Is there a gap in a qutrit chain with the moves 02 ↔ 10, 11 ↔ 22 and 12 ↔ 21?

Each site of an infinite chain has the states |0⟩, |1⟩, |2⟩, and H = Σhᵢ, where hᵢ acts on 2 consecutive sites as P₁ + P₂ + P₃ + 2P₄, with orthogonal projectors on
P₁: |02⟩ − |10⟩
P₂: 2|11⟩ − |22⟩
P₃: |12⟩ − 2|21⟩
P₄: |20⟩
Bound Δ, the infimum of the positive spectrum over all finite defects and domain walls between zero-energy states.

All bounds are rounded outwards (lower ones down, upper ones up). The percentage width comes from the printed bounds, as does the percentage after “at least”, which is rounded down.

The moves conserve the count N(1) + N(2). Up to period 3, the repeating pattern on which no term acts is 0.

Upper bounds. H maps a finite defect in such patterns only to other shapes and positions of it, and any positive level among these is at least Δ (z is the Bloch phase per step, tried at ±1). A search of hundreds of defects for low levels gave these examples:
- …000 11 000…, …000 22 000… and …000 102 000… form a closed class, which travels in steps of 1. On it 10H = [[13,−4,−5], [−4,27,−5z], [−5,−5z⁻¹,30]]. At z = 1 the lowest level is 1.
- …000 201 000…, …000 1001 000…, …000 2002 000… and …000 10002 000… form a closed class, which stays in place. On it 2H = [[6,−1,−1,0], [−1,2,0,−1], [−1,0,10,−1], [0,−1,−1,6]]. Here the lowest level is 3 − √5 ≤ 0.7640.
- …000 1 000… and …000 2 000… form a closed class, which stays in place. On it 2H = [[1,−1], [−1,5]]. Here the lowest level is (3 − √5)/2 ≤ 0.3820.

On 3 sites, h₁+h₂ splits the strings on which it acts into connected classes:
002 010: [[1,−1], [−1,1]]/2, eigenvalues 0, 1
011 022 102 110 220: [[8,−4,0,0,0], [−4,7,−5,0,0], [0,−5,10,−5,0], [0,0,−5,13,−4], [0,0,0,−4,22]]/10, characteristic polynomial 100x⁵ − 600x⁴ + 1285x³ − 1180x² + 423x − 32, eigenvalues 0.101, 0.687, 1.15, 1.68, …
012 021 101: [[2,−4,0], [−4,13,−5], [0,−5,5]]/10, characteristic polynomial x(5x² − 10x + 3), eigenvalues 0, (5 − √10)/5, (5 + √10)/5
020 100: [[5,−1], [−1,1]]/2, characteristic polynomial x² − 3x + 1, eigenvalues (3 − √5)/2, (3 + √5)/2
111 122 212 221 (and 1 more with this spectrum): [[8,−2,0,−2], [−2,2,−2,0], [0,−2,5,−2], [−2,0,−2,5]]/5, characteristic polynomial 625x⁴ − 2500x³ + 3125x² − 1250x + 36, eigenvalues 0.0312, 0.752, 1.25, 1.97
120 202 210: [[22,0,−4], [0,25,−5], [−4,−5,13]]/10, characteristic polynomial (x − 1)(5x² − 25x + 31), eigenvalues 1, (25 − √5)/10, (25 + √5)/10
200 (and 1 more with this spectrum): 2

Lower bounds. Let εₘ be the least nonzero level of m consecutive terms with open ends. Terms more than 1 apart commute, so their products are ≥ 0, and ‖h‖ ≤ 2. Squaring the block and adding its translates, as Knabe did, then gives Δ ≥ (mεₘ − 2)/(m − 1), which no length below makes positive. More flexibly, a semidefinite program makes Σᵢⱼhᵢhⱼ/(m − |i − j|) − γΣhᵢ/m + Y⊗1 − 1⊗Y ≥ 0 on the block, where Y acts on the excited states of m − 1 terms, within each class of strings that they connect. Over all translates Y cancels and only distant products are missing, so H² ≥ γH and Δ ≥ γ.
m | largest matrix | εₘ ≥ | in the class of | unknowns in Y | γ | seconds
2 | 5 | 0.0311 | 111 | 4 | fails (≈ −0.94) | 0.02
3 | 12 | 0.0374 | 0111 | 50 | 0.164 | 0.08
4 | 28 | 0.0375 | 00111 | 307 | 0.248 | 0.2
5 | 64 | 0.0375 | 000111 | 1895 | 0.331 | 4
6 | 144 | 0.0375 | 0000111 | – | not run | 0.3

What mattered at m = 5. Each version of that inequality is limited by a worst block state (uncertified), whose products at distance 0, 1, … add up to about the best γ, in units of its energy. With Y = 0 it has ≈0, <1, 15, 53, 32% of its energy on successive terms, whereas Y forces equal shares.
version | % of its energy in the leading parts of h | products by distance | γ
Y = 0 | P₂: 74, P₁: 18, P₃: 7, P₄: 1 | 1.009, −1.290, 0.106, ≈0, ≈0 | none
no products beyond distance 1 | P₃: 91, P₂: 9 | 1.000, −0.868 | 0.132
full | P₃: 93, P₂: 7 | 1.000, −0.856, 0.052, 0.084, 0.052 | 0.331

So 0.331 ≤ Δ ≤ 0.3820, a width of 13% of the upper bound. The level ε₆ ≤ 0.0376, with ≈0, ≈0, <1, 15, 54, 31% of its energy on successive terms, lies at least 88% below Δ: the ends put it inside the bulk gap.